Three qubits on a triangle with YY coupling, and one mode with transverse coupling

With Pauli matrices X, Y, Z and an untruncated oscillator a, in units of a's quantum,
H = 0.25(Z₁ + Z₂ + Z₃) + 0.25(Y₁Y₂ + Y₁Y₃ + Y₂Y₃) + a†a + 0.6X₂(a + a†).
Bound the ground energy E from below, by sums of squares and by constraints on the ground state's moments.

Bounds are rounded outwards (lower ones down, upper ones up). Gaps and percentages come from the printed numbers, unless stated otherwise.

H is real and commutes with Z₁Z₂Z₃(−1)^(a†a) and the relabelling (3 → 1, 1 → 3). A Ritz state with up to 8 quanta gives E ≤ −1.10756718, which is S ≈ 0.242 below the uncoupled level at −0.866. Dropping the square A†A with A = 0.6X₂ + a leaves −0.36 + 0.25(Z₁ + Z₂ + Z₃) + 0.25(Y₁Y₂ + Y₁Y₃ + Y₂Y₃), so E ≥ −1.2261, a gap of 0.49 S.

Any other squares A†A may be dropped too, if what remains acts on the qubits alone. Letting A combine a, a† and qubit operators of the same symmetry gives −1.1263, closing 84% of that gap. Further terms in A, the best pair first, with the runners-up in brackets:
Z₁Z₂Z₃a and Z₁Z₂Z₃a†: −1.1099, 98% closed (in their place, the pair with Z₂a would reach about −1.1100 and that with Y₁Z₂Y₃a −1.1178).
Z₂a and Z₂a†: −1.1093, 99% closed (in their place, the pair with Z₁Z₃a would reach about −1.1093 and that with Y₁Y₃a −1.1098).

Pruned and rounded, such a certificate is H = R + Σ Qᵢⱼvᵢ†vⱼ, with Q positive semidefinite and given by its lower triangle:
v = (X₂, iY₂, i(Y₁Z₂ + Z₂Y₃), X₁X₂X₃, X₁Z₂Z₃ + Z₁Z₂X₃, a, a†),
Q = [0.428; −0.136, 0.078; 0.098, −0.055, 0.041; −0.019, 0.018, −0.013, 0.006; 0.026, −0.025, 0.018, −0.007, 0.011; 0.516, −0.059, 0.043, 0.016, −0.021, 0.951; 0.084, −0.059, 0.043, −0.016, 0.021, 0, 0.049].
Expanding reproduces H's terms with oscillators, here up to adjoints and relabelling:
X₂a: 0.516 + 0.084 = 0.6
a†a: 0.951 + 0.049 = 1
iY₂a: 0.059 − 0.059 = 0
iY₁Z₂a: −0.043 + 0.043 = 0
X₁X₂X₃a: 0.016 − 0.016 = 0
X₁Z₂Z₃a: −0.021 + 0.021 = 0
What remains is R = −0.665 + 0.25(Z₁ + Z₃) − 0.022Z₂ + 0.04(Y₁Y₂ + Y₂Y₃) − 0.034X₁X₃ + 0.146Y₁Y₃ + 0.072Z₁Z₃ + 0.05(X₁X₂Z₃ + Z₁X₂X₃) + 0.036X₁Z₂X₃, whose lowest eigenvalue gives E ≥ −1.136. This short version closes 76% of the first gap.

Allowing every A that is linear in the oscillator is the same as minimizing ⟨H⟩ over moments of degree 2 with all ⟨A†A⟩ ≥ 0, and gives −1.1090. An eigenstate also has ⟨[H, O]⟩ = 0, which that optimum violates. Of the most violated cases, these four gain most, with shares from unrounded bounds:
[H, iY₁X₂Z₃a†a] = 0.6i(Y₁Z₃a − Y₁Z₃a†) − 0.5(X₂X₃a†a − Z₂Z₃a†a) + 0.5(X₁X₂Z₃a†a − Y₁Y₂Z₃a†a) has the mean −0.027. Imposed alone, it closes 59% of what is left.
[H, iY₁X₂a†a] = 0.6i(Y₁a − Y₁a†) + 0.5Z₂a†a + 0.5(X₁X₂a†a − Y₁Y₂a†a) + 0.5Y₁Z₂Y₃a†a has the mean 0.018. Imposed alone, it closes 59% of what is left.
[H, X₁X₂Z₃a²] = −1.2X₁Z₃a − 2X₁X₂Z₃a² + 0.5i(X₁Y₂Z₃a² + Y₁X₂Z₃a²) has the mean 0.033. Imposed alone, it closes 48% of what is left.
[H, X₁a] = −0.6X₁X₂ − X₁a + 0.5iY₁a − 0.5i(Z₁Y₂a + Z₁Y₃a) has the mean 0.023. Imposed alone, it closes 47% of what is left.
A ground state has ⟨O†[H, O]⟩ ≥ 0 as well, since O cannot lower its energy. One case limits the fourth moment:
O = a²: ⟨1.2X₂a†²a + 2a†²a²⟩ ≤ 0.

In the table O runs over the products whose commutator fits the degree, and ⟨Oᵢ†[H, Oⱼ]⟩ is a positive matrix. A row keeps the bound from a subset of its constraints if that came out higher.
constraints | moments | lower bound | gap/S | time
degree 2: squares | 67 | −1.1090 | 0.0059 | 20 ms
and [H, O] | 67 | −1.10756754 | 1.5e-6 | 40 ms
and O†[H, O] | 67 | −1.10756754* | 1.5e-6 | 0.4 s
degree 4: squares alone | 161 | −1.1090 | 0.0059 | 0.2 s
and O†[H, O] for O = a² | 161 | −1.107579 | 4.9e-5 | 0.1 s
and [H, O] | 161 | −1.10756721 | 1.2e-7 | 0.1 s
and O†[H, O] | 161 | −1.10756721* | 1.2e-7 | 3 s
*Proved, but the solver was too inaccurate to tell whether these constraints give more.
Squares of degree 4 alone gain nothing, as their quartic terms cannot cancel. The solver's residuals are bounded with the ground state's ‖aᵏψ‖ ≤ 0.6ᵏ, which follows from taking those powers for O. Maximizing ⟨H⟩ under the last row's constraints gives E ≤ −1.1075665 with no trial state.

With ⟨H⟩ held below the Ritz bound, the sixth row encloses these moments of the equal mixture of ground states:
moment | first row's optimum (uncertified) | proved
⟨Z₁⟩ | −0.913 | [−0.9134, −0.9133]
⟨Z₂⟩ | −0.664 | [−0.6616, −0.6615]
⟨Y₁Y₂⟩ | −0.164 | [−0.1681, −0.1680]
⟨Y₁Y₃⟩ | −0.314 | [−0.3111, −0.3110]
⟨X₂a⟩ | −0.446 | [−0.4379, −0.4378]
⟨a²⟩ | 0.268 | [0.2626, 0.2627]
⟨a†a⟩ | 0.209 | [0.2016, 0.2017]